Certified bond orders and charges of a C₁₁H₇ cation with three squares in the Hubbard model

The neutral parent is C₁₁H₇, with the SMILES [CH2]C(=C)C1=C2C3=C(C=C3)C2=C1. Its 11 carbons, numbered in that order, have one π orbital each, and the 13 bonds are 1–2–3, 4–5–6–7–8–9, 10–11, 2–4, 4–11, 5–10, 6–9 and 7–10. The Hamiltonian is H = −t Σ hᵢⱼ + U Σ nᵢ↑nᵢ↓, where hᵢⱼ = Σσ (c†ᵢσ cⱼσ + h.c.) hops along a bond. Here t = 1 and U = 1.5, so energies are in units of t.

Consider the lowest state of this finite lattice model with 10 π electrons and total spin S = Sᶻ = 0, or the equal mixture if there are several. We bound its expectation values of 12 local operators X, such as h₅₆, n₄, n₁↑n₁↓ and S₅·S₆. A bond's order is ⟨hᵢⱼ⟩/2.

Bounds are rounded outwards (lower ones down, upper ones up, after a tiny safety margin that can shift even round values). Ratios and percentages come from the printed numbers.

The Hückel levels are ±2.664, ±1.911, ±1.330, ±0.599, ±0.348 and 0, so 10 free electrons close a shell below a gap of 0.348. Atom by atom, the frontier orbitals are (0.21, 0.07, 0.21, −0.40, 0.20, 0.22, 0.30, −0.37, −0.43, 0.26, −0.42) at −0.348 and (0.71, 0, −0.71, 0, 0, 0, 0, 0, 0, 0, 0) at 0. A Lanczos vector of spin 0 over 213,444 determinants shows that the lowest singlet has ⟨H⟩ ≤ −10.6278, against −10.2555 for the best determinant found, a correlation energy of 0.3723. So that singlet's ⟨X⟩ lies between the least and greatest values over all moments that obey its ceiling on ⟨H⟩, make ⟨A†B⟩ a positive semidefinite matrix, and have ⟨A†Z⟩ = 0 for Z = Σnᵢ − 10 and the total Sᶻ and S⁺. They are also invariant under spin rotations and the symmetry (1↔3). A and B run over 1, cᵢσ, nᵢ, nᵢ↑nᵢ↓, cᵢ↑cᵢ↓ and the spins Sᵢ and the families below, together with adjoints, spin-rotated images and i ↔ j.

level | added | moments | ⟨H⟩ ≥ | room under the ceiling | room/correlation energy | seconds for all X
1 | nᵢ↓cᵢ↑ on the 11 atoms | 478 | −11.2745 | 0.6467 | 174% | 3.1
2 | Sᶻᵢcⱼ↑ + S⁻ᵢcⱼ↓ on the 13 bonds | 1114 | −10.9587 | 0.3309 | 89% | 21
3 | c†ᵢσ cⱼσ′ and cᵢσ cⱼσ′ on the 13 bonds | 1767 | −10.9377 | 0.3099 | 83% | 77
4 | stationarity conditions, ⟨[H, A†B]⟩ = 0, true of any eigenstate, for A and B of the form cᵢ↑ or nᵢ↓cᵢ↑ | 1874 | −10.9250 | 0.2972 | 80% | 120

Each end of each interval on ⟨X⟩ has its own verified certificate.

X | free electrons | level 1 | level 2 | level 3 | level 4 | symmetry-averaged trial state
h₁₂ | 1.294 | [0.61, 1.42] | [0.78, 1.41] | [0.792, 1.394] | [0.924, 1.343] | 1.221
h₂₄ | 0.779 | [−0.20, 1.61] | [0.11, 1.45] | [0.179, 1.440] | [0.415, 1.178] | 0.801
h₄₅ | 0.821 | [−0.32, 1.76] | [0.04, 1.57] | [0.081, 1.543] | [0.306, 1.368] | 0.810
h₅₆ | 1.456 | [0.05, 1.88] | [0.51, 1.78] | [0.551, 1.759] | [0.716, 1.583] | 1.388
h₆₇ | 0.539 | [−0.58, 1.58] | [−0.27, 1.33] | [−0.238, 1.301] | [0.068, 1.089] | 0.529
h₅₆ − h₆₇ | 0.917 | [−1.13, 2.06] | [−0.57, 1.75] | [−0.510, 1.714] | [−0.183, 1.326] | 0.859
n₁ | 0.500 | [0.35, 1.32] | [0.42, 1.18] | [0.429, 1.170] | [0.522, 1.108] | 0.602
n₄ | 1.000 | [0.30, 1.52] | [0.46, 1.37] | [0.477, 1.350] | [0.655, 1.151] | 1.004
n₁↑n₁↓ | 0.062 | [−0.01, 0.35] | [0.00, 0.25] | [0.000, 0.239] | [0.020, 0.203] | 0.036
n₄↑n₄↓ | 0.250 | [−0.01, 0.58] | [0.00, 0.45] | [0.006, 0.431] | [0.045, 0.319] | 0.202
S₅·S₆ | −0.199 | [−0.70, 0.70] | [−0.52, 0.07] | [−0.503, 0.056] | [−0.427, 0.032] | −0.270
S₆·S₇ | −0.027 | [−0.68, 0.68] | [−0.41, 0.13] | [−0.379, 0.125] | [−0.348, 0.115] | −0.043

No level proves that bond 5–6 has a higher order than 6–7, that the interaction lowers ⟨n₁↑n₁↓⟩, that the interaction lowers ⟨S₅·S₆⟩ or that atom 1 has a positive π charge, as in the trial state. Subtracting level 4's intervals of h₅₆ and h₆₇ would give [−0.373, 1.515], 1.25 times as wide as bounding the difference itself. Stationarity narrows the intervals by 8% for S₆·S₇ up to 43% for n₄.

A worse trial state raises the ceiling. At level 3 the interval for h₆₇ then grows like this:

ceiling raised by | room | interval | width/√room
0 | 0.3099 | [−0.238, 1.301] | 2.8
0.3 | 0.6099 | [−0.536, 1.560] | 2.7
0.9 | 1.2099 | [−0.942, 1.843] | 2.5
5 | 5.3099 | [−1.974, 2.001] | 1.7

From the first row to the third, the width goes as the room to the power 0.44.